Exactly solvable pieces for the mixed-spin (1, 3/2) Heisenberg model on a modulated face-centred cubic lattice, J = (1, 1/4)

Spins 1 (A sites) and 3/2 (B sites) sit on an infinite face-centred cubic lattice with a periodic pattern of couplings. Its 3D cell has four sites (A1 to A3, B), and A2(1,0,0) is A2 shifted by (1,0,0) cells. Each cell's 24 bonds form two symmetry classes:
class 1, J₁ = 1: A1–A2, A1–A2(1,0,0), A1–A2(0,−1,0), A1–A2(1,−1,0), A1–A3, A1–A3(1,0,0), A1–A3(0,0,−1), A1–A3(1,0,−1), A2–A3, A2–A3(0,1,0), A2–A3(0,0,−1), A2–A3(0,1,−1) (making a connected net)
class 2, J₂ = 1/4: A1–B, A1–B(0,−1,0), A1–B(0,0,−1), A1–B(0,−1,−1), A2–B, A2–B(−1,0,0), A2–B(0,0,−1), A2–B(−1,0,−1), A3–B, A3–B(−1,0,0), A3–B(0,−1,0), A3–B(−1,−1,0) (making a connected net)
H = Σ J Sᵢ·Sⱼ counts each bond once, with ħ = 1. Bound the ground-state energy per site, e.

Decimal bounds are rounded outwards (lower ones down, upper ones up). Gaps and percentages come from the printed numbers.

Let cₖ be the mean of ⟨S·S⟩ over class k. The classes have 3 and 3 bonds per site, so e = 3c₁ + (3/4)c₂. An operator inequality on a small piece, averaged over its symmetry copies, constrains c₁ and c₂ in any state. Minimizing e under such constraints gives a lower bound. A piece's sites are numbered as listed, and a sum of spins shares its letter with its quantum number.

Single bonds allow −2 ≤ c₁ ≤ 1 for spins 1 and 1 and −5/2 ≤ c₂ ≤ 3/2 for spins 1 and 3/2, so e ≥ −63/8, with the optimum c = (−2, −5/2).

Stars.
(a) On the eight-arm star {A1, A2, A3, A2(1,0,0), A2(0,−1,0), A3(1,0,0), A3(0,0,−1), A2(1,−1,0), A3(1,0,−1)}, K = S₂+…+S₉ and T = S₁+K give S₁·K = (1/2)T(T+1) − (1/2)K(K+1) − 1, with minimum −9 at (K, T) = (8, 7) (next −8 at (7, 6), then −7 at (6, 5)). Its eight bonds of class 1 give 8c₁ ≥ −9, which the last optimum's −16 violates.
(b) On the twelve-arm star {A1, A2, A3, A2(1,0,0), A2(0,−1,0), A3(1,0,0), A3(0,0,−1), A2(1,−1,0), A3(1,0,−1), B, B(0,−1,0), B(0,0,−1), B(0,−1,−1)}, K = S₂+…+S₁₃ and T = S₁+K give S₁·K = (1/2)T(T+1) − (1/2)K(K+1) − 1, with minimum −15 at (K, T) = (14, 13) (next −14 at (13, 12), then −13 at (12, 11)). Its eight class-1 and four class-2 bonds give 8c₁ + 4c₂ ≥ −15, which the last optimum's −26 violates.
By (a) and (b), e = (3/16)(8c₁) + (3/16)(8c₁ + 4c₂) ≥ −27/16 − 45/16 = −9/2, now at c = (−9/8, −3/2).

Simplices.
(c) On the triangle {A1, A2, A3}, T = S₁+S₂+S₃ gives S₁·S₂ + S₁·S₃ + S₂·S₃ = (1/2)T(T+1) − 3, with minimum −3 at T = 0 (next −2 at 1, then 0 at 2). Its three bonds of class 1 give 3c₁ ≥ −3, which the last optimum's −27/8 violates.
(d) On the tetrahedron {A1, A2, A3, B}, T = S₁+S₂+S₃+S₄ gives S₁·S₂ + S₁·S₃ + S₁·S₄ + S₂·S₃ + S₂·S₄ + S₃·S₄ = (1/2)T(T+1) − 39/8, with minimum −9/2 at T = 1/2 (next −3 at 3/2, then −1/2 at 5/2). Its bonds 1–2, 1–3, 2–3 (class 1) and 1–4, 2–4, 3–4 (class 2) give 3c₁ + 3c₂ ≥ −9/2, which the last optimum's −63/8 violates.
By (c) and (d), e = (3/4)(3c₁) + (1/4)(3c₁ + 3c₂) ≥ −9/4 − 9/8 = −27/8, now at c = (−1, −1/2).

Complete multipartite pieces gain nothing, as c = (−1, −1/2) still satisfies all 6 inequalities kept for these pieces, which aren't listed here.

Pieces with weighted inner bonds.
(e) On the 6-site piece {A1, A2, A3, B, A3(0,0,−1), B(0,0,−1)}, K = S₁+S₂, L = S₃+S₄, M = S₅+S₆, N = L+M and T = K+N give 4K·N + 3S₅·S₆ + 3S₃·S₄ + 8S₁·S₂ = 2T(T+1) − 2N(N+1) + (3/2)M(M+1) + (3/2)L(L+1) + 2K(K+1) − 133/4, with minimum −31 at (K, L, M, N, T) = (0, 1/2, 1/2, 0, 0), (0, 1/2, 1/2, 1, 1), (1, 1/2, 1/2, 1, 0) and (2, 5/2, 5/2, 5, 3) (next −61/2 at (1, 1/2, 3/2, 2, 1) and (2, 3/2, 5/2, 4, 2)), up to swapping like groups of sites. Its five class-1 and six class-2 bonds, counted with their weights, give 24c₁ + 22c₂ ≥ −31, which the last optimum's −35 violates.
(f) On the 9-site piece {A1, A2, A2(0,−1,0), A3, A3(0,0,−1), A2(1,0,0), A2(1,−1,0), A3(1,0,0), A3(1,0,−1)}, K = S₂+S₃, L = S₄+S₅, M = K+L, N = S₆+S₇, P = S₈+S₉, Q = N+P, R = M+Q and T = S₁+R give 3S₁·R + N·P + K·L = (3/2)T(T+1) − (3/2)R(R+1) + (1/2)Q(Q+1) − (1/2)P(P+1) − (1/2)N(N+1) + (1/2)M(M+1) − (1/2)L(L+1) − (1/2)K(K+1) − 3, with minimum −21 at (K, L, M, N, P, Q, R, T) = (2, 2, 2, 2, 2, 2, 4, 3), (2, 2, 2, 2, 2, 3, 5, 4) and (2, 2, 3, 2, 2, 3, 6, 5) (next −20), up to swapping like groups of sites. Its 16 bonds of class 1, counted with their weights, give 32c₁ ≥ −21, which the last optimum's −32 violates.
By (e) and (f), e = (3/88)(24c₁ + 22c₂) + (3/44)(32c₁) ≥ −93/88 − 63/44 = −219/88, now at c = (−21/32, −61/88).

Trial states give upper bounds.
Point the spins in a plane, with A1 at 0°, A2 at 90°, A3 at 225°, B at 225° in every cell. Then c₁ = (1/3)cos 90° + (2/3)cos 135° and c₂ = (1/2)cos 0° + cos 135°, so e ≤ −1.5695.
Put A3 and B down and A1 and A2 up in every cell. Then 8 of 12 and 8 of 12 bonds are antiparallel, so c = (−1/3, −1/2) and e ≤ −11/8 = −1.375.
On each antiparallel bond, with i up and j down, now apply exp(−2iθ SˣᵢSʸⱼ), and write s = sin θ, u = cos θ. These gates commute, and a partner of spin S shortens a site's mean spin by u^(2S). Summing 2S over a site's partners gives m = 20 (A1, A2) and 16 (A3, B). With g = uᵐ⁻¹, a gated bond's ⟨S·S⟩ is multiplied by gᵢgⱼ + s(gᵢ + gⱼ), and any other's by u^(2S) for each partner that its ends don't share:
  c₁ = (1/3)u²⁰ − (2/3)u³⁴ − (2/3)su¹⁵ − (2/3)su¹⁹
  c₂ = (1/2)u¹⁶ − u³⁴ − su¹⁵ − su¹⁹
At s = 0.08, c ≈ (−0.38613, −0.57314) and e ≤ −1.5882.
Or isolate the octahedron {A1, A1(1,0,0), A2(1,0,0), A2(1,−1,0), A3(1,0,0), A3(1,0,−1)}, repeated by (1,1,0), (1,0,1) and (0,1,1), and leave the other two spins unpolarized. Rotation-averaged ground states make all other bonds vanish. On {A1, A1(1,0,0), A2(1,0,0), A2(1,−1,0), A3(1,0,0), A3(1,0,−1)}, K = S₁+S₂, L = S₃+S₄, M = S₅+S₆ and T = K+L+M give K·L + K·M + L·M = (1/2)T(T+1) − (1/2)M(M+1) − (1/2)L(L+1) − (1/2)K(K+1), with minimum −9 at (K, L, M, T) = (2, 2, 2, 0). So e ≤ (−9)/8 = −9/8 = −1.125.

Each row keeps the pieces above it, except in the last column. Gaps run from the exact fractions above to the −1.5882 of the gated state, relative to its magnitude.
pieces added | inequalities kept for these pieces (the strongest for each left side) | e ≥ | gap | e ≥ from these and single bonds
single bonds | 4 | −7.8750 | 396% | −7.8750
stars | 7 | −4.5000 | 183% | −4.5000
simplices | 3 | −3.3750 | 113% | −3.3750
complete multipartite pieces | 6 | −3.3750 | 113% | −4.2188
pieces with weighted inner bonds | 159 | −2.4887 | 57% | −2.4887
The last column also rests on:
  4c₁ + 4c₂ ≥ −15/2, from equal weights on the square pyramid {B, A1, A1(0,1,0), A2, A2(1,0,0)}
  8c₁ ≥ −10, from equal weights on the complete bipartite graph of 2 + 4 sites {A1, A1(1,0,0), A2(1,0,0), A3(1,0,0), A2(1,−1,0), A3(1,0,−1)}
  for complete multipartite pieces, e = (3/16)(4c₁ + 4c₂) + (9/32)(8c₁) ≥ −45/32 − 45/16 = −135/32
Of the inequalities kept in all rows together, 167 aren't printed above, as no bound in the table needs them.

So −2.4887 ≤ e ≤ −1.5882. The gated state leaves slack 9.1238 in (e) and 8.6438 in (f). Multiplied by 3/88 and 3/44, that is 35% and 65% of the gap of 0.9005. With e ≤ −1.5882, single bonds and the lettered inequalities force −0.657 ≤ c₁ ≤ −0.243; −1.144 ≤ c₂ ≤ 0.508.

Varying J₂ alone also uses:
  3c₁ + 8c₂ ≥ −12, from weights 2 (1–2, 1–3, 1–4, 1–5) and 1 (3–4, 3–5, 4–5) on the 5-site piece {B, A1(0,1,1), A1, A2, A3}
  29c₁ + 28c₂ ≥ −39, from weights 9 (1–2), 5 (1–3, 1–4, 1–5, 1–6, 2–3, 2–4, 2–5, 2–6) and 4 (3–4, 5–6) on the 6-site piece {A1, A2, A3, B, A3(0,0,−1), B(0,0,−1)}
  30c₁ + 40c₂ ≥ −55, from weights 16 (1–2), 6 (1–3, 1–4, 1–5, 1–6, 2–3, 2–4, 2–5, 2–6) and 3 (3–4, 5–6) on the 6-site piece {A1, B, A2, A3, A2(1,0,0), A3(1,0,0)}
The bound is then a broken line:
J₂ | optimal c | e ≥
0 to 11/12 | (−21/32, −61/88) | −63/32 − (183/88)J₂
11/12 to 28/29 | (−5/17, −37/34) | −15/17 − (111/34)J₂
28/29 to 4/3 | (−1/16, −85/64) | −3/16 − (255/64)J₂
4/3 to 2 | (1/3, −13/8) | 1 − (39/8)J₂